Seven quantum particles joined as a network of 14 bonds: bounds from springs

Seven distinguishable particles of mass 1 move in the two-dimensional continuum at zero total momentum. They are bonded along 14, 15, 16, 24, 25, 26, 27, 34, 35, 36, 37, 47, 57, 67, and H = Σpᵢ²/2mᵢ + Σ_bonds v(r), with ħ = 1. Bound the ground-state energy E for v = −1/√r and v = r.

Bounds are rounded outwards (lower ones down, upper ones up), and the constants in their formulas in the safe direction. Percentages come from the printed numbers.

If the kinetic energy is at least Σap², with each p conjugate to its bond, then E is at least the sum of the lowest levels e(a) of ap² + v. The naive split divides each particle's 1/2m equally among its bonds. Any springs kr²/2 on the bonds give a split that wastes nothing: if their ground state has ⟨r²⟩ = D on a bond, then a = kD²/2 and p = Σₗ⟨rₗ·r⟩pₗ/⟨r²⟩ (optimized Hall–Post). In the tables D, a and e are rounded down in turn, and sums count each bond of a row. For k = 1 the normal modes' z = ω² solve (z − 3)(z − 4)³(z − 6)(z − 7) = 0, and are 3, 4, 4, 4, 6, 7, so Σω = ΣD ≈ 12.83.
bonds | naive a | D | a
14, 15, 16 | 1/6 + 1/8 = 7/24 | 0.986825 | 0.486911
24, 25, 26, 34, 35, 36 | 1/8 + 1/8 = 1/4 | 0.919966 | 0.423168
27, 37 | 1/8 + 1/10 = 9/40 | 0.862372 | 0.371842
47, 57, 67 | 1/8 + 1/10 = 9/40 | 0.874090 | 0.382016

For v = −1/√r, scaling gives e(a) ≥ −0.645655/a^(1/3). The best springs obey k ∝ 1/D^(5/4), solved by iteration (0.07 s) and rounded.
bond | naive e | e at k = 1 | tuned k | D | a | e
14 (×3) | −0.974 | −0.82070 | 0.75 | 1.1095 | 0.4616 | −0.83544
24 (×6) | −1.025 | −0.86000 | 0.89 | 0.9713 | 0.4198 | −0.86229
27 (×2) | −1.062 | −0.89788 | 1 | 0.8824 | 0.3893 | −0.88425
47 (×3) | −1.062 | −0.88983 | 0.97 | 0.9057 | 0.3978 | −0.87791
Summing over bonds gives E ≥ −14.382 (naive), −12.08735 (k = 1) and −12.08229 (tuned k). Parabolas α + 0.238 kr²/2 that touch v lie above it, so envelope theory gives Σα + Σω ≤ −14.736 + 12.084 × √0.238, and E ≤ −8.840. A Gaussian with variances sD has ⟨H⟩ ≤ 3.0210/s − 14.535/s^(1/4), so E ≤ −11.593 at s = 0.782. Write it as exp(−ρ²/4s). Any function of this hyperradius ρ sees at most −1.0070∇² − 26.327/√ρ in 12 dimensions, the operator that reproduces those terms, so E ≤ −11.687.
Thus −12.08229 ≤ E ≤ −11.687. Relative to the best upper bound, the three splits fall short by 23%, 3.4% and 3.4%, and the envelope misses by 24%. Tuning the springs closes 1% of the gap left at k = 1.

For v = r, scaling gives e(a) ≥ 1.73721 a^(1/3). The best springs obey k ∝ 1/√D, solved by iteration (0.07 s) and rounded.
bond | naive e | e at k = 1 | tuned k | D | a | e
14 (×3) | 1.152 | 1.36668 | 0.92 | 1.021633 | 0.480117 | 1.36029
24 (×6) | 1.094 | 1.30423 | 0.96 | 0.937087 | 0.421503 | 1.30252
27 (×2) | 1.056 | 1.24921 | 1 | 0.869317 | 0.377856 | 1.25591
47 (×3) | 1.056 | 1.26050 | 0.99 | 0.884260 | 0.387048 | 1.26602
Summing over bonds gives E ≥ 15.300 (naive), 18.20534 (k = 1) and 18.20587 (tuned k). Parabolas α + 1.1 kr²/2 that touch v lie above it, so envelope theory gives Σα + Σω ≤ 6.610 + 12.583 × √1.1, and E ≤ 19.808. A Gaussian with variances sD has ⟨H⟩ ≤ 3.1456/s + 16.953 √s, so E ≤ 18.274 at s = 0.516. Functions of its hyperradius see at most −1.0486∇² + 4.9969 ρ in 12 dimensions, so E ≤ 18.258.
Thus 18.20587 ≤ E ≤ 18.258. Relative to the best upper bound, the three splits fall short by 16%, 0.29% and 0.29%, and the envelope misses by 8.5%. Tuning the springs closes 1% of the gap left at k = 1.